Two biased qubits with YY coupling, and one mode with tilted coupling

With Pauli matrices X, Y, Z and an untruncated oscillator a, in units of a's quantum,
H = 0.1(X₁ + X₂) + 1.5Z₁ + 3Z₂ + 0.25Y₁Y₂ + a†a + (0.4X₂ + 0.2Z₂)(a + a†).
Bound the ground energy E from below, by sums of squares and by constraints on the ground state's moments.

Bounds are rounded outwards (lower ones down, upper ones up). Gaps and percentages come from the printed numbers.

H is real. A Ritz state with up to 6 quanta gives E ≤ −4.58286028, which is S ≈ 0.0709 below the uncoupled level at −4.512. Dropping the square A†A with A = 0.4X₂ + 0.2Z₂ + a leaves −0.2 + 0.1(X₁ + X₂) + 1.5Z₁ + 3Z₂ + 0.25Y₁Y₂, so E ≥ −4.7120, a gap of 1.8 S.

Any other squares A†A may be dropped too, if what remains acts on the qubits alone. Letting A combine a, a† and qubit operators of the same symmetry gives −4.58346, closing 99.5% of that gap. Further terms in A, the best pair first, with the runners-up in brackets:
X₂a and X₂a†: −4.5828628, 99.998% closed (in their place, the pair with Z₁X₂a would reach about −4.5828628 and that with Z₂a −4.5833057).

Pruned and rounded, such a certificate is H = R + Σ Qᵢⱼvᵢ†vⱼ, with Q positive semidefinite and given by its lower triangle:
v = (X₂, iY₂, Z₂, Z₁X₂, iZ₁Y₂, a, a†),
Q = [0.503; −0.425, 0.404; 0.024, 0.024, 0.05; −0.338, 0.354, 0.055, 0.336; 0.392, −0.371, −0.023, −0.326, 0.343; 0.314, −0.085, 0.209, 0.078, 0.078, 0.981; 0.086, −0.085, −0.009, −0.078, 0.078, 0, 0.019].
Expanding reproduces H's terms with oscillators, here up to adjoints:
X₂a: 0.314 + 0.086 = 0.4
Z₂a: 0.209 − 0.009 = 0.2
a†a: 0.981 + 0.019 = 1
iY₂a: 0.085 − 0.085 = 0
Z₁X₂a: 0.078 − 0.078 = 0
iZ₁Y₂a: −0.078 + 0.078 = 0
What remains is R = −1.655 + 0.1X₁ + 2.918Z₁ + 0.052X₂ + 1.498Z₂ + 0.25Y₁Y₂ + 0.046Z₁X₂ + 1.492Z₁Z₂, whose lowest eigenvalue gives E ≥ −4.59. This short version closes 94% of the first gap.

Allowing every A that is linear in the oscillator is the same as minimizing ⟨H⟩ over moments of degree 2 with all ⟨A†A⟩ ≥ 0, and gives −4.5828625. An eigenstate also has ⟨[H, O]⟩ = 0.
A ground state has ⟨O†[H, O]⟩ ≥ 0 as well, since O cannot lower its energy. One case limits the fourth moment:
O = a²: ⟨0.8X₂a†²a + 0.4Z₂a†²a + 2a†²a²⟩ ≤ 0.

In the table O runs over the products whose commutator fits the degree, and ⟨Oᵢ†[H, Oⱼ]⟩ is a positive matrix.
constraints | moments | lower bound | gap/S | time
degree 2: squares | 51 | −4.5828625 | 3.1e-5 | 20 ms
and [H, O] | 51 | −4.58286066 | 5.4e-6 | 20 ms
and O†[H, O] | 51 | −4.58286029* | 1.4e-7 | 50 ms
degree 4: squares alone | 125 | −4.5828625 | 3.1e-5 | 40 ms
and O†[H, O] for O = a² | 125 | −4.58286033 | 7.1e-7 | 50 ms
and [H, O] | 125 | −4.58286030* | 2.8e-7 | 60 ms
and O†[H, O] | 125 | −4.58286029* | 1.4e-7 | 0.2 s
*Proved, but the solver was too inaccurate to tell whether these constraints give more.
Squares of degree 4 alone gain nothing, as their quartic terms cannot cancel. The solver's residuals are bounded with the ground state's ‖aᵏψ‖ ≤ 0.6ᵏ, which follows from taking those powers for O. Maximizing ⟨H⟩ under the last row's constraints gives E ≤ −4.5828602 with no trial state.

With ⟨H⟩ held below the Ritz bound, the sixth row encloses these moments of the equal mixture of ground states:
moment | first row's optimum (uncertified) | proved
⟨X₁⟩ | −0.066 | [−0.0665, −0.0664]
⟨Z₁⟩ | −0.996 | [−0.9964, −0.9963]
⟨X₂⟩ | −0.083 | [−0.0830, −0.0829]
⟨Z₂⟩ | −0.989 | [−0.9892, −0.9891]
⟨Y₁Y₂⟩ | −0.054 | [−0.0541, −0.0540]
⟨X₂a⟩ | −0.074 | [−0.0743, −0.0742]
⟨Z₂a⟩ | −0.225 | [−0.2247, −0.2246]
⟨a²⟩ | 0.075 | [0.0746, 0.0747]
⟨a†a⟩ | 0.057 | [0.0568, 0.0569]